Using the spin of an open shell in a 2-RDM bound: 8 electrons in 6 orbitals of Fe(CO)₂

Fe(CO)₂, bent to 120°. It lies in the yz plane. Bond lengths in Å: Fe–C2, Fe–C4 1.84. We keep 8 electrons in 6 localized ROHF/def2-SVP orbitals of the triplet, and freeze the other 46. Filled in the mean field: 1 = dxz(Fe), 2 = dxy(Fe), 3 = σ(C2–Fe–C4). Half filled: 4 = dyz(Fe), 5 = d(Fe). Empty: 6 = s(Fe).

H = Σ h_pq E_pq + ½ Σ (pq|rs)(E_pq E_rs − δ_qr E_ps), where E_pq = a_p†a_q + b_p†b_q, and a and b annihilate up and down electrons. Our bounds are for this finite model, defined by these rounded integrals, with h_pq = h_qp, (pq|rs) = (qp|rs) = (rs|pq) and all others zero. All energies are in millihartree.
h11 = −5209, h22 = −4978, h33 = −4166, h44 = −5034, h55 = −5263, h66 = −2598, h35 = −129, h36 = −607, h56 = 458
(11|11) = 814, (11|22) = 714, (11|33) = 578, (11|44) = 727, (11|55) = 790, (11|66) = 373, (22|22) = 729, (22|33) = 558, (22|44) = 691, (22|55) = 734, (22|66) = 367, (33|33) = 507, (33|44) = 578, (33|55) = 578, (33|66) = 331, (44|44) = 761, (44|55) = 730, (44|66) = 370, (55|55) = 841, (55|66) = 377, (66|66) = 283
(12|12) = 29, (13|13) = 23, (14|14) = 28, (15|15) = 19, (16|16) = 8, (23|23) = 16, (24|24) = 27, (25|25) = 24, (26|26) = 7, (34|34) = 14, (35|35) = 23, (36|36) = 26, (45|45) = 32, (46|46) = 13, (56|56) = 21
(11|35) = 29, (11|36) = 90, (11|56) = −76, (22|35) = 6, (22|36) = 92, (22|56) = −74, (33|35) = 16, (33|36) = 68, (33|56) = −48, (44|35) = 25, (44|36) = 96, (44|56) = −71, (55|35) = 22, (55|36) = 93, (55|56) = −85, (66|35) = 3, (66|36) = 27, (66|56) = −22
(12|45) = −14, (12|46) = 5, (13|15) = −5, (13|16) = 5, (13|24) = −11, (14|23) = 8, (14|25) = 10, (14|26) = 3, (15|16) = −3, (15|24) = 5, (16|24) = −2, (23|25) = 8, (23|26) = 5, (25|26) = 1, (34|45) = −1, (34|46) = 6, (35|56) = 2, (36|56) = −15, (45|46) = −8

How cheaply can we narrow the window on the energy E of the lowest triplet, and how much comes from its spin alone? The variational 2-RDM (two-electron reduced density matrix) lower bound, or bootstrap, is a semidefinite program. Its unknowns are the one- and two-body moments (expectation values), and it minimizes ⟨H⟩ under conditions that the true state meets. The moments that it finds, the minimizer, need not be those of any state. They can be taken real, and averaged over spin rotations and the changes of orbitals' signs that leave H unchanged. For an open shell, averaging over rotations makes the program smaller but the bound weaker. We start with the sum rules ⟨N⟩ = 8, ⟨E_pq N⟩ = 8⟨E_pq⟩ and ⟨S²⟩ = 2, and with ⟨O†O⟩ ≥ 0 for every O that removes two electrons (the P condition), adds two (Q) or moves one (G). Our plan from the start is to take the state with Sz = S in place of the average over rotations. In the first step we compare that with some cheap conditions, and then we set a target for the gap. At each later step we try further conditions, going on to larger ones, up to a limit, if none gains much. We shortlist them by their results, and from that list keep the cheapest that meets the target, or else the cheapest that gains at least three quarters as much as the best.

For orbital 1, say, α1 = a1†a1, β1 = b1†b1, α1′ = 1 − α1, n1 = E11, m1 = 2 − n1, q1 = n1 − 1, S1 is its spin, and s1 and d1 project on single and double occupation. A configuration lists the number of electrons in each orbital. The upper bound comes from a trial state, here the lowest triplet eigenvector, at −20933.530. Its main configurations, with their weights rounded down, are 222110 95.8%, 112220 3.0%, 221111 0.32%, 221120 0.25%, 220112 0.25%, 112211 0.11%. Numbers are computed in floating point unless they are called proved. Proved bounds are rounded outwards. Unproved energies and gains can be off by 1 in their last digit, as we round them so that they add up. Working uses the printed numbers, an expectation value given without working uses the unrounded moments, and a 0 may be a small number rounded.

Step 1. P, Q and G give −20935.013, which leaves a gap of 1.483. We show a few of the moments, rounded, in units of 10⁻⁴. We mostly pick ones that differ a lot from the trial state's, or that a test below depends on.
moment | meaning | trial state | minimizer
d6 | s(Fe) doubly occupied | 37 | 89
m1 | holes in dxz(Fe) | 327 | 491
q4 | excess electrons in dyz(Fe) | 323 | 453
S1·S3 | spin correlation of dxz(Fe) and σ(C2–Fe–C4) | 0 | 26
S1·S6 | spin correlation of dxz(Fe) and s(Fe) | −5 | −28
S2·S3 | spin correlation of dxy(Fe) and σ(C2–Fe–C4) | 0 | 37
E63² | a pair from σ(C2–Fe–C4) to s(Fe) | −1018 | −1419
Against the trial state, the minimizer changes the terms of H that move no electrons by +2.60. Among the others, it saves most on moving a pair from σ(C2–Fe–C4) to s(Fe) (−1.04), then two electrons from σ(C2–Fe–C4) and d(Fe) to s(Fe) (−0.68), then an electron from σ(C2–Fe–C4) to s(Fe) (−0.51).

In this step we search separately for inequalities that involve the total spin, and reserve up to two numbered tests for them, even if other kinds of test promise more. To find the other numbered tests, we scan thousands of simple inequalities at the minimizer, and pick a few that it breaks, favouring short ones with a large estimated gain.

(1) While σ(C2–Fe–C4) holds one electron, the other orbitals have spin ½ or 3/2, to make 1 in all. Then S3·S = ½(S² + S3² − (S − S3)²) is 1 or −½. So S3·S ≤ s3.
⟨S3·S⟩ = ⟨¾ s3 + S1·S3 + S2·S3 + S3·S4 + S3·S5 + S3·S6⟩ = ¾(88) + 26 + 37 + 1 + 0 + (−7) = 123
⟨s3 − S3·S⟩ = 88 − 123 = −35, which is impossible. The trial state gives 3.2.

(2) The spin of s(Fe) can't pair fully with dxz(Fe), dxy(Fe), dyz(Fe) and d(Fe) at once. They have spin j ≤ 2, and its product with a spin ½ is at least −(j + 1)/2. So S6·(S1 + S2 + S4 + S5) ≥ −(3/2) s6.
⟨(3/2) s6 + S1·S6 + S2·S6 + S4·S6 + S5·S6⟩ = (3/2)(30) + (−28) + (−11) + (−31) + (−21) = −46, which is impossible. The trial state gives 24.9. Mixing in 46/70.9 ≈ 65% of the trial state would repair it, so alone it can close at most that much of the gap.

(3) W = 3 S1·S6 + 2 S4·S6 vanishes unless s(Fe) has an unpaired electron. If only orbital 1 has one too, W ≥ −9/4, and if only 4 has, W ≥ −3/2. If both have, W is 5/4 in the quartet and −5/4 ± ½√7 in the doublets. So, rounding down, W ≥ −(21/8) s6.
⟨(21/8) s6 + 3 S1·S6 + 2 S4·S6⟩ = (21/8)(30) + 3(−28) + 2(−31) ≈ −67, which is impossible. The trial state gives 68.

Erdahl's T1 condition is ⟨O†O + OO†⟩ ≥ 0 for any sum O of products of three annihilators. The three-body terms cancel. T2 is like T1, but for products of a creator followed by two annihilators. Braces limit O to some orbitals. Three sets in braces give the orbitals for each of O's three factors. We can ask that a few orbitals have a positive reduced density matrix, with only the electron numbers and spins that the other orbitals can complete. Its higher moments are new unknowns, shared with any other condition on those orbitals.
A condition's cost is its number of Lagrange multipliers: one for an equation or inequality, and r(r + 1)/2 for each spin block with r rows, which makes 2034 for P, Q and G. Its least eigenvalue is that of its matrix at the current minimizer, in the moments' units, with a row for each distinct product of operators. Its gain is the rise in the bound when we add it and solve again. A density matrix has a row for each allowed state. Higher moments are chosen to make the least eigenvalue as large as possible, even where kept conditions share them.
Instead of averaging over rotations, we can take the member |ψ⟩ of the multiplet with Sz = S. Its up and down moments are then separate unknowns, the sum rules say that N↑ − 5, N↓ − 3 and S₊ = Σ a_p†b_p annihilate it, and each block has one change in Sz instead of one spin.
To search for good orbitals for a type of condition, we estimate the gains of many choices, solve with up to three of the most promising, and list the best. Other candidates may just take the orbitals of a numbered test. In all we solve with 12 conditions, and list 7.
condition | cost | least eigenvalue | gain
(1) alone | 1 | – | 0.098
(2) alone | 1 | – | 0.099
T1 on {2,3,6} | 37 | −21 | 0.075
density matrix of {1,4,6} | 77 | −1.2 | 0.059
T1 on {1,2}{3,5}{3,6} | 126 | −31 | 0.187
T2 on {1,2,4}†{3,6}{5,6} | 276 | −36 | 0.170
P, Q and G for Sz = S | 5772 | – | 1.237
Taking Sz = S gains most in this table, but we put a low cap on the others' cost. Adding all of T1 instead would gain 0.603 at a cost of 2695. As planned, we take Sz = S from now on, and the gap falls to 0.246. We set a target of 0.04.

Step 2. The unit is now 10⁻⁵.
moment | meaning | trial state | minimizer
m1 | holes in dxz(Fe) | 3273 | 3800
m2m3 | holes in dxy(Fe) times holes in σ(C2–Fe–C4) | 42 | 504
α1 − β1 | spin density of dxz(Fe) | 3208 | 3668
α4 − β4 | spin density of dyz(Fe) | 96561 | 96037
E63² | a pair from σ(C2–Fe–C4) to s(Fe) | −10178 | −11019

(4) This tests the amplitude for moving two electrons from dxz(Fe) and dxy(Fe) to σ(C2–Fe–C4) and dyz(Fe) with the T1 operators u = b1b2b5, v = b3b4b5 and w = b1b2b3, writing (u,v) for ⟨u†v + vu†⟩.
(u,u) = ⟨β1β2β5 + β1′β2′β5′⟩ = ⟨β5 + β1′β2′ − β1′β5 − β2′β5⟩ = 3769 + 3373 − 3494 − 3440 = 208
(v,v) = ⟨β3β4β5 + β3′β4′β5′⟩ = ⟨β3′ − β3′β4 − β3′β5 + β4β5⟩ = 988 − 385 − 648 + 3486 = 3441
(w,w) = ⟨β1β2β3 + β1′β2′β3′⟩ = ⟨1 − β1′ − β2′ − β3′ + β1′β2′ + β1′β3′ + β2′β3′⟩ = 100000 − 3734 − 3645 − 988 + 3373 + 306 + 390 = 95702
(u,v) = ⟨b3†b4†b2b1⟩ = 1175
(u,w) = ⟨b5†b3 − b5†b3β1′ − b5†b3β2′⟩ = −4739 − 148 − (−165) = −4722
(v,w) = ⟨b4†b5†b2b1⟩ = −17128
For O = 17u − 10v − w, (O,O) = 289(208) + 100(3441) + 95702 − 340(1175) − 34(−4722) + 20(−17128) = −81598, which is impossible. The trial state gives 22318. So alone it can close at most 81598/103916 ≈ 79% of the gap.

Spin-resolved P, Q and G count only the part of O|ψ⟩ whose spin equals its Sz = M ≥ 0. With O′ = [S₊, O] and O″ = [S₊, O′], its squared norm is ⟨O†O⟩ − ⟨O′†O′⟩/(2M + 2) + ⟨O″†O″⟩/(2(2M + 2)(2M + 3)).
(5) O = 3 b3†b6† + 2 b3†b5† leads to M = 0, and has O′ = 2 b3†a5† + 2 a3†b5† + 3 b3†a6† + 3 a3†b6† and O″ = 4 a3†a5† + 6 a3†a6†.
⟨O†O⟩ = ⟨13 β3′ − 4 β3′β5 − 9 β3′β6 − 12 b6†b5β3′⟩ = 13(988) − 4(648) − 9(652) − 12(218) = 1768
⟨O′†O′⟩ = ⟨13 α3′ + 13 β3′ − 4 β3′α5 − 4 α3′β5 − 8 a3†b5†b3a5 − 9 β3′α6 − 9 α3′β6 − 18 a3†b6†b3a6 − 12 a6†b3†b5a3 − 12 a6†a5β3′ − 12 b6†b5α3′ − 12 a3†b6†b3a5⟩ = 13(332) + 13(988) − 4(872) − 4(115) − 8(29) − 9(562) − 9(320) − 18(−21) − 12(−18) − 12(−70) − 12(−23) − 12(−14) = 6920
⟨O″†O″⟩ = ⟨52 α3′ − 16 α3′α5 − 36 α3′α6 − 48 a6†a5α3′⟩ = 52(332) − 16(332) − 36(332) − 48(0) = 0
So the part with that spin has a squared norm proportional to 12⟨O†O⟩ − 6⟨O′†O′⟩ + ⟨O″†O″⟩ = 12(1768) − 6(6920) + 0 = −20304, which is impossible. The trial state gives 5640. So alone it can close at most 20304/25944 ≈ 78% of the gap.

We solve with 12 conditions, and list 9.
condition | cost | least eigenvalue | gain
(5) alone | 1 | – | 0.023
(4) alone | 1 | – | 0.072
density matrix of {1,2} | 21 | – | 0.000
T1 on {3,5,6} | 92 | −174 | 0.032
T1 on {6}{2,3}{2,5,6} | 168 | −173 | 0.049
density matrices of {1,5,6}, {2,5,6} and {3,5,6} | 348 | – | 0.128
spin-resolved P | 906 | 0 | 0.000
spin-resolved Q | 906 | −155 | 0.065
spin-resolved G | 3960 | −190 | 0.047
We keep the density matrices of {1,5,6}, {2,5,6} and {3,5,6}, and the gap falls to 0.118.

Step 3.
moment | meaning | trial state | minimizer
m1 | holes in dxz(Fe) | 3273 | 3661
s5 | d(Fe) singly occupied | 96547 | 96231
α1 − β1 | spin density of dxz(Fe) | 3208 | 3558
α5 − β5 | spin density of d(Fe) | 96462 | 96137
E63² | a pair from σ(C2–Fe–C4) to s(Fe) | −10178 | −10519

(6) This tests the amplitude for moving two electrons from dxz(Fe) and dxy(Fe) to σ(C2–Fe–C4) and dyz(Fe) with the T1 operators u = b1b2b5, v = b3b4b5 and w = b3b4b6.
(u,u) = ⟨β1β2β5 + β1′β2′β5′⟩ = ⟨β5 + β1′β2′ − β1′β5 − β2′β5⟩ = 3728 + 3397 − 3452 − 3346 = 327
(v,v) = ⟨β3β4β5 + β3′β4′β5′⟩ = ⟨β3′ − β3′β4 − β3′β5 + β4β5⟩ = 973 − 251 − 358 + 3370 = 3734
(w,w) = ⟨β3β4β6 + β3′β4′β6′⟩ = ⟨β3′ − β3′β4 − β3′β6 + β4β6⟩ = 973 − 251 − 587 + 193 = 328
(u,v) = ⟨b3†b4†b2b1⟩ = 1241
(u,w) = 0
(v,w) = ⟨−b6†b5β3′ + b6†b5β4⟩ = −177 + 529 = 352
For O = 3u − v + w, (O,O) = 9(327) + 3734 + 328 − 6(1241) + 6(0) − 2(352) = −1145, which is impossible. The trial state gives 298. So alone it can close at most 1145/1443 ≈ 79% of the gap.

We solve with 13 conditions, and list 10.
condition | cost | least eigenvalue | gain
(6) alone | 1 | – | 0.030
(4) alone | 1 | – | 0.024
(6) with any coefficients | 6 | −106 | 0.032
density matrix of {1,2} | 21 | – | 0.000
T1 on {1,3,5} | 92 | −16 | 0.001
T1 on {6}{1,4}{2,3,6} | 230 | −107 | 0.029
density matrices of {1,2,3}, {1,2,4} and {1,2,5} | 348 | – | 0.000
spin-resolved P | 906 | 0 | 0.000
spin-resolved Q | 906 | −43 | 0.028
spin-resolved G | 3960 | −92 | 0.013
We keep (6) alone, and the gap falls to 0.088.

Step 4.
moment | meaning | trial state | minimizer
s5 | d(Fe) singly occupied | 96547 | 96292
m1q4 | holes in dxz(Fe) times excess electrons in dyz(Fe) | 3230 | 3350
α1 − β1 | spin density of dxz(Fe) | 3208 | 3424
α5 − β5 | spin density of d(Fe) | 96462 | 96182
E63² | a pair from σ(C2–Fe–C4) to s(Fe) | −10178 | −10431
Against the trial state, the minimizer changes the terms of H that move no electrons by +0.316. Among the others, it saves most on moving a pair from σ(C2–Fe–C4) to s(Fe) (−0.066), then two electrons from dxz(Fe) and dxy(Fe) to σ(C2–Fe–C4) and dyz(Fe) (−0.050), then an electron from d(Fe) to s(Fe) (−0.042).

(7) X = α4 + β4 + β5 − β1′ − 1 takes integer values, so X(X − 1) ≥ 0.
⟨½X(X − 1)⟩ = ⟨1 + 2 β1′ − α4 − β4 − β5 − β1′α4 − β1′β4 − β1′β5 + α4β4 + α4β5 + β4β5⟩ = 100000 + 2(3471) − 99900 − 3442 − 3677 − 3458 − 3342 − 3350 + 3343 + 3653 + 3203 = −28, which is impossible. The trial state gives 9.7. So alone it can close at most 28/37.7 ≈ 74% of the gap.

T2′ extends T2 by letting each of its two squares add its own single annihilators, on any of the same orbitals, to O.
We solve with 23 conditions, and list 12. From a long list like this one we also drop some at random, but never the best of all.
condition | cost | least eigenvalue | gain
(7) alone | 1 | – | 0.003
(6) with any coefficients | 6 | −4.1 | 0.002
(7) for every choice of orbitals | 60 | – | 0.003
density matrix of {3,4,6} | 116 | – | 0.005
T2′ on {2}†{1}{3,5} | 216 | −30 | 0.001
T2 on {2,4}†{6}{1,3,5,6} | 462 | −52 | 0.008
T1 on {3,6}{2,3,5}{2,5,6} | 526 | −57 | 0.018
T1 on {2,3,5,6} | 620 | −57 | 0.018
spin-resolved P | 906 | 2.2 | 0.000
spin-resolved Q | 906 | −33 | 0.017
T1 on {2,4}{1,3,6}{3,5,6} | 1796 | −78 | 0.050
spin-resolved G | 3960 | −65 | 0.014
The last addition has cut the gain of (6) with any coefficients from 0.032 to 0.002. We keep T1 on {2,4}{1,3,6}{3,5,6}, and the gap falls to 0.038.

That meets the target. All three spin-resolved conditions, in place of our additions, would leave 0.154. Leaving out each addition in turn would lose 0.048, 0.000 and 0.050. So (6), the costliest that the target can spare, could now be dropped, which would save 1 and leave a gap of 0.038. For comparison, P, Q and G for Sz = S would leave 0.019 with all of T1 at a cost of 8610, or 0.000 with all of T2′ at a cost of 109632.

For the conditions that we kept, the Lagrange multipliers write H as a constant plus terms with nonnegative expectation values (a sum-of-squares certificate, too long to print). Rounding them and the trial state, checking in exact arithmetic and rounding the result outwards proves −20933.569 ≤ E ≤ −20933.530.
Evaluating the certificate in the trial state shows where the remaining gap is, rounded so as to add up: 0.007 in Q, 0.015 in G, 0.011 in the density matrices of {1,5,6}, {2,5,6} and {3,5,6} and 0.005 in T1 on {2,4}{1,3,6}{3,5,6}. The other conditions have under 0.001 each.